Ground-state bootstrap of three planar rotors with ferromagnetic coupling

The angles φⱼ have period 2π, and nⱼ = −i ∂/∂φⱼ has no cut-off. H = 2n₁² + n₂² + n₃² + V, with
  V = −cos φ₁ − cos φ₂ − cos φ₃ − 0.5 cos(φ₁ − φ₃) − 0.5 cos(φ₂ − φ₃).
Bound the ground energy E₀ on both sides.

Bounds, including derived ones, are rounded outwards (lower ones down, upper ones up). Gaps and growth factors come from the printed numbers.

The ground state is invariant under (φ₁, φ₂, φ₃) → (−φ₁, −φ₂, −φ₃). For an angle θ, write i[H, θ] = 2κm with [θ, m] = i, and V′ = i[m, V]. The stationarity of m sin tθ is the recursion 2κt⟨m cos tθ m⟩ = ⟨V′ sin tθ⟩ − ½κt³⟨cos tθ⟩. For instance, at t = 1:
  θ = φ₁: κ = 2, m = n₁, V′ = sin φ₁ + 0.5 sin(φ₁ − φ₃)
    ⟨m cos θ m⟩ = (2 − 4⟨cos φ₁⟩ + ⟨cos φ₃⟩ − 2⟨cos 2φ₁⟩ − ⟨cos(2φ₁ − φ₃)⟩)/16
  θ = φ₁ − φ₃: κ = 3, m = (2n₁ − n₃)/3, V′ = (4 sin φ₁ − 2 sin φ₃ + 3 sin(φ₁ − φ₃) + sin(φ₂ − φ₃))/6
    ⟨m cos θ m⟩ = (3 + 2⟨cos φ₁⟩ + 4⟨cos φ₃⟩ − 18⟨cos(φ₁ − φ₃)⟩ + ⟨cos(φ₁ − φ₂)⟩ − 4⟨cos(2φ₁ − φ₃)⟩ − 2⟨cos(φ₁ − 2φ₃)⟩ − 3⟨cos(2φ₁ − 2φ₃)⟩ − ⟨cos(φ₁ + φ₂ − 2φ₃)⟩)/72
  θ = φ₂: κ = 1, m = n₂, V′ = sin φ₂ + 0.5 sin(φ₂ − φ₃)
    ⟨m cos θ m⟩ = 0.25 − 0.25⟨cos φ₂⟩ + 0.125⟨cos φ₃⟩ − 0.25⟨cos 2φ₂⟩ − 0.125⟨cos(2φ₂ − φ₃)⟩

For a real periodic F, H is the local energy ε = (H exp F)/exp F plus a positive form in the operators ∂ⱼ − ∂ⱼF. Take
  F = 0.37 cos φ₁ + 0.6 cos φ₂ + 0.62 cos φ₃ + 0.09 cos(φ₁ − φ₃) + 0.13 cos(φ₂ − φ₃)
  ∂₁F = −0.37 sin φ₁ − 0.09 sin(φ₁ − φ₃)
  ∂₂F = −0.6 sin φ₂ − 0.13 sin(φ₂ − φ₃)
  ∂₃F = −0.62 sin φ₃ + 0.09 sin(φ₁ − φ₃) + 0.13 sin(φ₂ − φ₃)
  ε = −0.53815 − 0.3158 cos φ₁ − 0.4806 cos φ₂ − 0.5246 cos φ₃ + 0.1369 cos 2φ₁ − 0.23 cos(φ₁ − φ₃) − 0.0117 cos(φ₁ − φ₂) + 0.18 cos 2φ₂ − 0.24 cos(φ₂ − φ₃) + 0.1922 cos 2φ₃ + 0.0666 cos(2φ₁ − φ₃) + 0.0558 cos(φ₁ − 2φ₃) + 0.078 cos(2φ₂ − φ₃) + 0.0806 cos(φ₂ − 2φ₃) + 0.01215 cos(2φ₁ − 2φ₃) + 0.0117 cos(φ₁ + φ₂ − 2φ₃) + 0.0169 cos(2φ₂ − 2φ₃)
A sum of squares proves ε ≥ −1.76, so E₀ ≥ −1.76.

At level L, an operator O combines products of up to L of V's exponentials, and of up to L − 1 with one nⱼ. Every state has ⟨O†O⟩ ≥ 0, and the ground state is stationary and has ⟨O†[H, O]⟩ ≥ 0 too. The least and greatest ⟨H⟩ that they allow bound E₀, by exactly checked semidefinite duals. The gap is from the lower bound to the best trial energy, relative to the energy gained from V, −E₀ ≈ 1.38.

L | operators | lower, from ⟨O†O⟩ alone | lower | upper | gap | seconds
1 | 14 | −1.73 | −1.61 | none | 0.17 | 0.08
2 | 78 | −1.415 | −1.3819 | −0.68 | 0.0018 | 16

Trial states give E₀ ≤ −1.354 (a product state) and E₀ ≤ −1.3794 (all |nⱼ| ≤ 9). The bootstrap's upper bound can't pass about −1.23, the ground energy with n shifted by (0.5, 0.5, 0.5), whose commutators are the same. With constraints left out at level 2:

restriction | lower | distance from the best trial energy grows by
only multiples of one term's angle | −1.3848 | ×2.2
⟨O†[H, O]⟩ ≥ 0 only at level 1, stationarity kept | −1.412 | ×13
no new operator uses φ₁ | −1.401 | ×8.6

The constraints bound other means too. The last two columns are uncertified.

mean of | certified at level 2, with ⟨H⟩ ≤ the trial energy | an optimum of ⟨O†O⟩ ≥ 0 at level 1 | product state
cos(φ₁ − φ₃) | [0.391, 0.424] | 0.48 | 0.36
cos(φ₂ − φ₃) | [0.515, 0.545] | 0.56 | 0.48
cos φ₁ | [0.487, 0.526] | 0.58 | 0.51
cos φ₂ | [0.662, 0.694] | 0.69 | 0.68

O = −0.1 sin φ₁ − sin φ₂ − 0.8 sin φ₃ has zero mean, ⟨O[H, O]⟩ ≤ 1.033 and ⟨O²⟩ ≥ 0.704, so E₁ − E₀ ≤ 1.468 (diagonalization gives 1.295). Second-order perturbation theory gives −1.3542, which is provably too high. The harmonic approximation min V + ½Σω, with min V ≈ −4 and ω ≈ 1.49, 2, 2.61, gives −0.95, which is provably too high.